Bounds without integrals for a well between two plateaus

(a) A particle on the line has H = −d²/dx² + V with V = tanh³x + 8 tanh²x + (1/2) tanh x (ħ²/2m = 1). E₀ is its lowest energy. Enclose E₀ between the extremes of local energies.
(b) As in (a), with V = tanh³x + 12 tanh²x + (1/2) tanh x.
(c) As in (a), with V = tanh³x + 20 tanh²x + (1/2) tanh x.

Bounds are rounded outwards (lower ones down, upper ones up). Gaps and percentages come from the rounded numbers as printed.

(a) Put t = tanh x ∈ (−1, 1), so that t′ = 1 − t² and V = t³ + 8t² + t/2, which tends to 13/2 on the left and 19/2 on the right.

The positive function φ = exp(−∫W dx) has the local energy U = Hφ/φ = V + W′ − W². Barta's inequality gives E₀ ≥ inf U. If φ has finite energy, its energy is an average of U, so E₀ ≤ sup U too.

With W = bt + a, U = t³ + (−b² − b + 8)t² + (1/2 − 2ab)t + b − a², and inf U is largest near a = 0.163 and b = 2.24. For W = 9t/4 + 3/16,
  W′ = 9/4 − 9t²/4 and W² = 81t²/16 + 27t/32 + 9/256
  U = t³ + 11t²/16 − 11t/32 + 567/256
  U − 13/6 = t³ + 11t²/16 − 11t/32 + 37/768 = (t − 1/6)²(t + 1217/1212) + (27/1616)(t − 119/108)² ≥ 0
so E₀ ≥ 13/6 > 2.16.

The same form can make sup U small instead. For W = 5t/2 + 1/6,
  W′ = 5/2 − 5t²/2 and W² = 25t²/4 + 5t/6 + 1/36
  U = t³ − 3t²/4 − t/3 + 89/36
  1081/432 − U = −t³ + 3t²/4 + t/3 + 13/432 = (t + 1/6)²(13/12 − t) ≥ 0
so E₀ ≤ 1081/432 < 2.51. Here W runs from −7/3 to 8/3, so φ decays at both ends.

So 2.16 ≤ E₀ ≤ 2.51, a gap of 15% of the zero-point energy (2.34). Numerically (uncertified) E₀ ≈ 2.333. On the same scale the lower bound misses it by 7.4%, and the upper by 7.6%.

(b) Put t = tanh x ∈ (−1, 1), so that t′ = 1 − t² and V = t³ + 12t² + t/2, which tends to 21/2 on the left and 27/2 on the right.

With W = bt + a, U = t³ + (−b² − b + 12)t² + (1/2 − 2ab)t + b − a², and inf U is largest near a = 0.123 and b = 2.89. For W = 23t/8 + 1/8,
  W′ = 23/8 − 23t²/8 and W² = 529t²/64 + 23t/32 + 1/64
  U = t³ + 55t²/64 − 7t/32 + 183/64
  U − 71/25 = t³ + 55t²/64 − 7t/32 + 31/1600 = (t − 1/8)²(t + 289/276) + (275/4416)(t + 11/50)² ≥ 0
so E₀ ≥ 71/25 = 2.84.

The same form can make sup U small instead. For W = 25t/8 + 1/8,
  W′ = 25/8 − 25t²/8 and W² = 625t²/64 + 25t/32 + 1/64
  U = t³ − 57t²/64 − 9t/32 + 199/64
  313/100 − U = −t³ + 57t²/64 + 9t/32 + 33/1600 = (t + 1/8)²(611/548 − t) + (225/8768)(t + 53/150)² ≥ 0
so E₀ ≤ 313/100 = 3.13. Here W runs from −3 to 13/4, so φ decays at both ends.

So 2.840 ≤ E₀ ≤ 3.130, a gap of 9.7% of the zero-point energy (2.98). Numerically (uncertified) E₀ ≈ 2.9791. On the same scale the lower bound misses it by 4.7%, and the upper by 5.1%.

(c) Put t = tanh x ∈ (−1, 1), so that t′ = 1 − t² and V = t³ + 20t² + t/2, which tends to 37/2 on the left and 43/2 on the right.

With W = bt + a, U = t³ + (−b² − b + 20)t² + (1/2 − 2ab)t + b − a², and inf U is largest near a = 0.0868 and b = 3.91. For W = 47t/12 + 5/48,
  W′ = 47/12 − 47t²/12 and W² = 2209t²/144 + 235t/288 + 25/2304
  U = t³ + 107t²/144 − 91t/288 + 8999/2304
  U − 31/8 = t³ + 107t²/144 − 91t/288 + 71/2304 = (t − 1/6)²(t + 301/284) + (169/10224)(t + 15/52)² ≥ 0
so E₀ ≥ 31/8 = 3.875.

The same form can make sup U small instead. For W = 41t/10 + 3/40,
  W′ = 41/10 − 41t²/10 and W² = 1681t²/100 + 123t/200 + 9/1600
  U = t³ − 91t²/100 − 23t/200 + 6551/1600
  8415/2048 − U = −t³ + 91t²/100 + 23t/200 + 743/51200 = (t + 1/16)²(207/200 − t) + (67/6400)(1 − t) ≥ 0
so E₀ ≤ 8415/2048 < 4.109. Here W runs from −161/40 to 167/40, so φ decays at both ends.

So 3.875 ≤ E₀ ≤ 4.109, a gap of 5.9% of the zero-point energy (3.99). Numerically (uncertified) E₀ ≈ 3.9901. On the same scale the lower bound misses it by 2.9%, and the upper by 3.0%.